Delsarte–Yudin bounds for 119 particles on the sphere S² with the softened repulsion 1/(r² + 0.04)^(3/2)

N = 119 classical particles lie on the unit sphere in ℝ³, and r is the chord between two. The energy E sums 1/(r² + 0.04)^(3/2) over all 7021 pairs, and E₀ is its minimum.

Bounds are rounded outwards (lower ones down, upper ones up). Gaps come from the printed bounds, and shares of the gap are rounded so that they add up.

With t = x·y = 1 − r²/2, a pair has f(t) = 1/(2.04 − 2t)^(3/2). The zonal polynomials of S² are P₁ = t, P₂ = (3t² − 1)/2, P₃ = (5t³ − 3t)/2, P₄ = (35t⁴ − 30t² + 3)/8, P₅ = (63t⁵ − 70t³ + 15t)/8, P₆ = (231t⁶ − 315t⁴ + 105t² − 5)/16, … By the addition theorem, each structure factor S_k = 1 + (2/119) Σ_pairs P_k(t) is a sum of squares. For h = Σ c_k P_k,
E = 7080.5 c₀ − 59.5 h(1) + Σ_pairs (f − h) + 59.5 Σ_(k≥1) c_k S_k,
so E₀ ≥ 7080.5 c₀ − 59.5 h(1) if h ≤ f and c₁, c₂, … ≥ 0.

Where should h touch f? The uniform moments are ⟨t^j⟩ = 0, 1/3, 0, 1/5, 0, 1/7, 0, 1/9, 0, … If S₁ to S_m vanished, a particle's 118 partners would have Σ t^j = 119⟨t^j⟩ − 1 = −1, 116/3, −1, 114/5, −1, 16, −1, 110/9, −1, … up to j = m. Rule m, the Gauss or Radau quadrature for these sums, puts w partners at each root t of a polynomial. As f's derivatives are nonnegative, its Hermite interpolant there is an h ≤ f. Each has c_k ≥ 0, and proves E₀ ≥ 59.5 Σ w f. The last column is the rule's own 1 + Σ w P_(m+1)(t), which no real configuration can make negative. The table skips some m, and its entries are calculated from the unrounded t and w.
m | polynomial | t (w) | f(t) | lower bound | S_(m+1)
1 | 118t + 1 | −0.008 (118) | 0.3390 | 2379 | −58
2 | (t + 1)(351t − 113) | −1 (29.49), 0.322 (88.51) | 0.1231, 0.6062 | 3408 | −64
3 | 345t² + 6t − 113 | −0.581 (58.98), 0.564 (59.02) | 0.1745, 1.147 | 4640 | −44
4 | (t + 1)(565t² − 214t − 113) | −1 (13.1), −0.296 (60.44), 0.675 (44.46) | 0.1231, 0.2341, 1.745 | 5553 | −47
5 | 550t³ + 15t² − 324t − 3 | −0.777 (32.75), −0.009 (52.4), 0.759 (32.85) | 0.1468, 0.3386, 2.647 | 6514 | −37
7 | 3605t⁴ + 140t³ − 3030t² − 60t + 297 | −0.863 (20.49), −0.347 (38.42), 0.327 (38.43), 0.844 (20.67) | 0.1369, 0.2213, 0.6124, 4.773 | 7942 | −32
13 | 4290t⁷ + 429t⁶ − 6732t⁵ − 495t⁴ + 2970t³ + 135t² − 320t − 5 | −0.950 (7.58), −0.746 (16.38), −0.415 (22.37), −0.016 (24.49), 0.384 (22.4), 0.716 (16.52), 0.926 (8.26) | 0.1279, 0.1507, 0.2056, 0.3355, 0.6976, 2.110, 12.24 | 9985 | −21
18 | degree 10 | −1 (1.13), −0.931 (6.8), …, 0.587 (14.32), 0.798 (10.58), 0.939 (6.09) | 0.1231, 0.1297, …, 1.242, 3.377, 15.25 | 10274.9 | −7.6
19 | degree 10 | −0.977 (3.55), −0.879 (8.01), …, 0.596 (13.77), 0.800 (10.34), 0.939 (6.04) | 0.1253, 0.1351, …, 1.283, 3.436, 15.32 | 10278.9 | 2.4
At m = 20, the rule has a root outside (−1, 1). Rule 19 has S₂₁ = 23, S₂₂ = −1.2, S₂₃ = −9.6, S₂₄ = 1.9, S₂₅ = −2.0.

For an explicit h of degree 5, round the nodes to −0.8, −0.8, 0, 0, 0.8, 0.8 (doubled where h is tangent). Calculated unrounded and shown to 5 decimals, f's divided differences are
order 0: 0.144, 0.144, 0.34321, 0.34321, 3.42627, 3.42627
order 1: 0.11868, 0.24901, 0.50471, 3.85382, 23.3609
order 2: 0.16292, 0.31963, 4.18639, 24.38384
order 3: 0.19588, 2.41673, 25.24682
order 4: 1.38803, 14.26881
order 5: 8.05049
h = 0.144 + 0.11868(t + 0.8) + 0.16292(t + 0.8)² + 0.19588(t + 0.8)²t + 1.38803(t + 0.8)²t² + 8.05049(t + 0.8)²t²(t − 0.8)
= 0.34321 + 0.50471t − 2.75718t² − 2.73559t³ + 7.82842t⁴ + 8.05049t⁵
= 0.98983 + 2.31357 P₁ + 2.63526 P₂ + 2.48376 P₃ + 1.78935 P₄ + 1.02228 P₅.
Here f − h = (t + 0.8)²t²(t − 0.8)² f⁽⁶⁾(ξ)/720 ≥ 0, h(1) = 11.2341 and E₀ ≥ 6340.

Rule 19 violates S₂₂ ≥ 0. Linear programs go further, with h ≤ f proved in interval arithmetic.
degree | k > 19 held at S_k ≈ 0 | nearest shells t (w) with w ≥ 0.01, uncertified | lower bound | next S_k ≤ −0.002 (k ≤ 48) | seconds
22 | 22 | 0.597 (13.76), 0.8 (10.33), 0.939 (6.04) | 10278.9 | S₂₃ = −11 | 0.2
23 | 22, 23 | 0.599 (13.59), 0.801 (10.28), 0.939 (6.03) | 10279.5 | S₂₄ = −7.2 | 0.1
24 | 22, 23, 24 | 0.601 (13.41), 0.801 (10.24), 0.939 (6.02) | 10279.9 | S₂₅ = −13 | 0.2
25 | 22, 23, 24, 25 | 0.606 (12.82), 0.802 (10.13), 0.939 (6.01) | 10280.8 | S₂₆ = −12 | 0.2
48 | 22, 23, 24, 25, 26, 27, 28, 29, 30, 31, 32, 33, 34, 37, 38, 39, 40, 43, 44, 45, 46, 47, 48 | 0.766 (5.6), 0.823 (5.57), 0.94 (5.88) | 10286.7 | – | 0.3

The best of 1000 numerical descents has, numerically, the point group C2, 60 kinds of site and the Delaunay coordinations 5 (×12), 6 (×107), with t from −1 to 0.949. Its verified energy gives 10286.7 ≤ E₀ ≤ 10307.1. Random positions average 15806, so the correlation energy (the amount that the upper bound saves) is 5499. Relative to the correlation energy, the gap is 144% at degree 1, 125% at 2, 103% at 3, 86% at 4, 69% at 5, 43% at 7, 5.9% at 13, 0.59% at 18, 0.51% at 19, 0.51% at 22, 0.50% at 23, 0.49% at 24, 0.48% at 25 and 0.37% at 48.

Of the remaining gap of 20.4, Σ (f − h) supplies 40.9% (all shares are uncertified, and from unrounded values). Here the trial's pairs are assigned to the relaxed optimum's nearest shell in t, for the first 7 of 22:
r | partners, relaxed | partners, trial | share of gap
0.347 | 5.88 | 5.9 | 38.0%
0.595 | 5.57 | 5.73 | 2.3%
0.684 | 5.60 | 5.6 | 0.4%
0.891 | 10.2 | 9.83 | 0.2%
0.999 | 5.14 | 6.03 | under 0.1%
1.148 | 8.31 | 6.12 | under 0.1%
1.193 | 5.65 | 7.19 | under 0.1%
The S_k supply 59.1%, with 28.3% from those that the next table leaves out. Forbidding P_k at degree 48 adds the last column to the relative gap. A 0 means zero within the solvers' tolerance.
k | c_k | relaxed S_k | trial S_k | share of gap | loss
1 | 4.66 | 0 | 1.7×10⁻⁸ | under 0.1% | 165%
2 | 6.13 | 0 | 0.00016 | 0.3% | 136%
16 | 0.275 | 0 | 0.089 | 7.2% | 1.6%
17 | 0.142 | 0 | 0.042 | 1.8% | 0.80%
18 | 0.0601 | 0 | 0.30 | 5.3% | 0.24%
19 | 0.0166 | 0 | 2.5 | 12.2% | 0.034%
20 | 0 | 12 | 9.9 | 0% | 0
21 | 0 | 4.7 | 1.5 | 0% | 0
22 | 0.00839 | 0 | 1.6 | 4.0% | 0.042%

No slack term can exceed the gap, so a ground state has every r ≥ 0.14 (by interval bounds on the last f − h; the trial's least is 0.319) and S₁ ≤ 20.4/(59.5c₁) ≤ 0.074, or |Σx| ≤ 3.0.